Counting the bound states of the well e^(−3r) (1 − e^(−r))³

In the continuum in three dimensions, H = −∇² + V(r) (ħ = 1, mass ½), with V(r) = −5000e^(−3r) (1 − e^(−r))³. For E = 0, −30 and −50, limit the number N(ℓ) of levels below E with angular momentum ℓ, and the total Σ(2ℓ + 1)N(ℓ).

Limits and their constants are rounded outwards to the digits shown (lower ones down, upper ones up), before being turned into whole counts. The tables' limits and the percentages come from the printed numbers.

In t = ln r, N(ℓ) counts the levels of −d²/dt² − q below −λ², where λ = ℓ + ½ and q = r²(E − V). At E = 0, q = 5000r²(1 − 3e^(−r) + 3e^(−2r) − e^(−3r))e^(−3r), which peaks at r ≈ 1.2. As q ≤ 67.16 ≤ 8.5², only ℓ ≤ 7 can count (Hardy). Each nodal interval needs its own share of ∫q₊^p dt, where q₊ = max(q, 0) (Bargmann for p = 1, otherwise Glaser–Martin–Grosse–Thirring):
∫q₊ dt = 475/6 ≈ 79.167, times 1/2, gives N ≤ 39.59/λ
∫q₊² dt ≈ 3728.55, times 3/16, gives N ≤ 699.2/λ³
∫q₊⁴ dt ≈ 1.1840×10⁷, times 945/8192, gives N ≤ 1366000/λ⁷
Solvable wells in t, with y ∝ r^b, give both limits. Morse's c + A(2y − y²) has ⌈(√A − √(λ² − c))/|b| − ½⌉ levels. Pöschl and Teller's c + Ay/(1 + y)² has ⌈(√(A + b²/4) − 2√(λ² − c))/b − ½⌉ levels. A negative count means none. Interval arithmetic proves:
(a) Aimed at ℓ = 5, y = (r/1.2)^(2/3) allows q ≥ −244.14 + 310(2y − y²), so N ≥ ⌈25.910 − 3√(λ² + 244.14)/2⌉.
(b) Aimed at ℓ = 0, y = (r/1.1)³ allows q ≥ −7.83 + 280y/(1 + y)², so N ≥ ⌈5.100 − 2√(λ² + 7.83)/3⌉.
(c) Aimed at ℓ = 0, y = (r/1.2)³ allows q ≤ 280y/(1 + y)², so N ≤ ⌈5.101 − 2λ/3⌉.
The table has the three integral limits that depend on λ, which are to be rounded down, and the lettered ones, which are to be rounded up. Then come the range that all the limits prove, and the true N from a validated node count.
ℓ | p=1 | p=2 | p=4 | (a) | (b) | (c) | proved | N
0 | 79.2 | 5600 | 175000000 | 2.46 | 3.20 | 4.77 | 4–5 | 4
1 | 26.4 | 208 | 80000 | 2.36 | 2.98 | 4.11 | 3–5 | 4
2 | 15.9 | 44.8 | 2240 | 2.17 | 2.59 | 3.44 | 3–4 | 3
3 | 11.4 | 16.4 | 213 | 1.89 | 2.11 | 2.77 | 3 | 3
4 | 8.80 | 7.68 | 36.6 | 1.51 | 1.56 | 2.11 | 2–3 | 2
5 | 7.20 | 4.21 | 8.98 | 1.06 | 0.98 | 1.44 | 2 | 2
6 | 6.10 | 2.55 | 2.79 | 0.52 | 0.38 | 0.77 | 1 | 1
7 | 5.28 | 1.66 | 1.03 | −0.09 | −0.24 | 0.11 | 0–1 | 0
The total, 105, is bracketed by 4 + 9 + 15 + 21 + 18 + 22 + 13 = 102 and 5 + 15 + 20 + 21 + 27 + 22 + 13 + 15 = 138. For ℓ ≤ 7, Bargmann alone allows 611, and all the integrals 457. Numerically, as λ rises from ½, N drops at λ ≈ 2.3034, 4.1620, 5.8571 and 7.4515. These have Σλ ≈ 19.7740 and Σλ³ ≈ 698.991, which are 50% and 99.97% of their Lieb–Thirring limits, 39.59 and 699.2.

At E = −30, q = 10r²(−3 + 500e^(−3r) − 1500e^(−4r) + 1500e^(−5r) − 500e^(−6r)), which peaks at r ≈ 0.96 and vanishes at 0.273 and 1.43. As q ≤ 33.15 ≤ 6.5², only ℓ ≤ 5 can count. The integrals are about 25.851, 628.14 and 496690, so N ≤ 12.93/λ, 117.8/λ³ and 57300/λ⁷.
(a) Aimed at ℓ = 4, y = (r/0.96)^(5/4) allows q ≥ −55.13 + 88(2y − y²), so N ≥ ⌈7.004 − 4√(λ² + 55.13)/5⌉.
(b) Aimed at ℓ = 0, y = r² allows q ≥ −7.79 + 39(2y − y²), so N ≥ ⌈2.622 − √(λ² + 7.79)/2⌉.
(c) Aimed at ℓ = 4, y = (r/0.94)⁴ allows q ≤ 0.53 + 132y/(1 + y)², so N ≤ ⌈2.416 − √(λ² − 0.53)/2⌉ for λ² > 0.53.
(d) Aimed at ℓ = 0, y = (r/0.92)⁴ allows q ≤ 140y/(1 + y)², so N ≤ ⌈2.500 − λ/2⌉.
ℓ | p=1 | p=2 | p=4 | (a) | (b) | (c) | (d) | proved | N
0 | 25.9 | 943 | 7340000 | 1.05 | 1.20 | none | 2.25 | 2–3 | 2
1 | 8.62 | 34.91 | 3360 | 0.94 | 1.03 | 1.77 | 1.75 | 2 | 2
2 | 5.18 | 7.54 | 93.9 | 0.73 | 0.74 | 1.23 | 1.25 | 1–2 | 1
3 | 3.70 | 2.75 | 8.91 | 0.43 | 0.38 | 0.71 | 0.75 | 1 | 1
4 | 2.88 | 1.30 | 1.54 | 0.05 | −0.03 | 0.20 | 0.25 | 1 | 1
5 | 2.36 | 0.71 | 0.38 | −0.39 | −0.47 | −0.30 | −0.25 | 0 | 0
The total, 29, is bracketed by 2 + 6 + 5 + 7 + 9 = 29 and 3 + 6 + 10 + 7 + 9 = 35.

At E = −50, q = 50r²(−1 + 100e^(−3r) − 300e^(−4r) + 300e^(−5r) − 100e^(−6r)), which peaks at r ≈ 0.85 and vanishes at 0.377 and 1.16. As q ≤ 16.83 ≤ 4.5², only ℓ ≤ 3 can count. The integrals are about 10.232, 129.03 and 26552, so N ≤ 5.116/λ, 24.20/λ³ and 3063/λ⁷.
(a) Aimed at ℓ = 0, y = (r/0.85)² allows q ≥ −11.02 + 27(2y − y²), so N ≥ ⌈2.098 − √(λ² + 11.02)/2⌉.
(b) Aimed at ℓ = 2, y = (r/0.81)⁶ allows q ≤ 1.46 + 68y/(1 + y)², so N ≤ ⌈0.963 − √(λ² − 1.46)/3⌉ for λ² > 1.46.
(c) Aimed at ℓ = 0, y = (r/0.79)⁶ allows q ≤ 84y/(1 + y)², so N ≤ ⌈1.108 − λ/3⌉.
ℓ | p=1 | p=2 | p=4 | (a) | (b) | (c) | proved | N
0 | 10.3 | 194 | 393000 | 0.41 | none | 0.95 | 1 | 1
1 | 3.42 | 7.18 | 180 | 0.27 | 0.67 | 0.61 | 1 | 1
2 | 2.05 | 1.55 | 5.02 | 0.02 | 0.24 | 0.28 | 1 | 1
3 | 1.47 | 0.57 | 0.48 | −0.32 | −0.13 | −0.05 | 0 | 0
The total is exactly 1 + 3 + 5 = 9.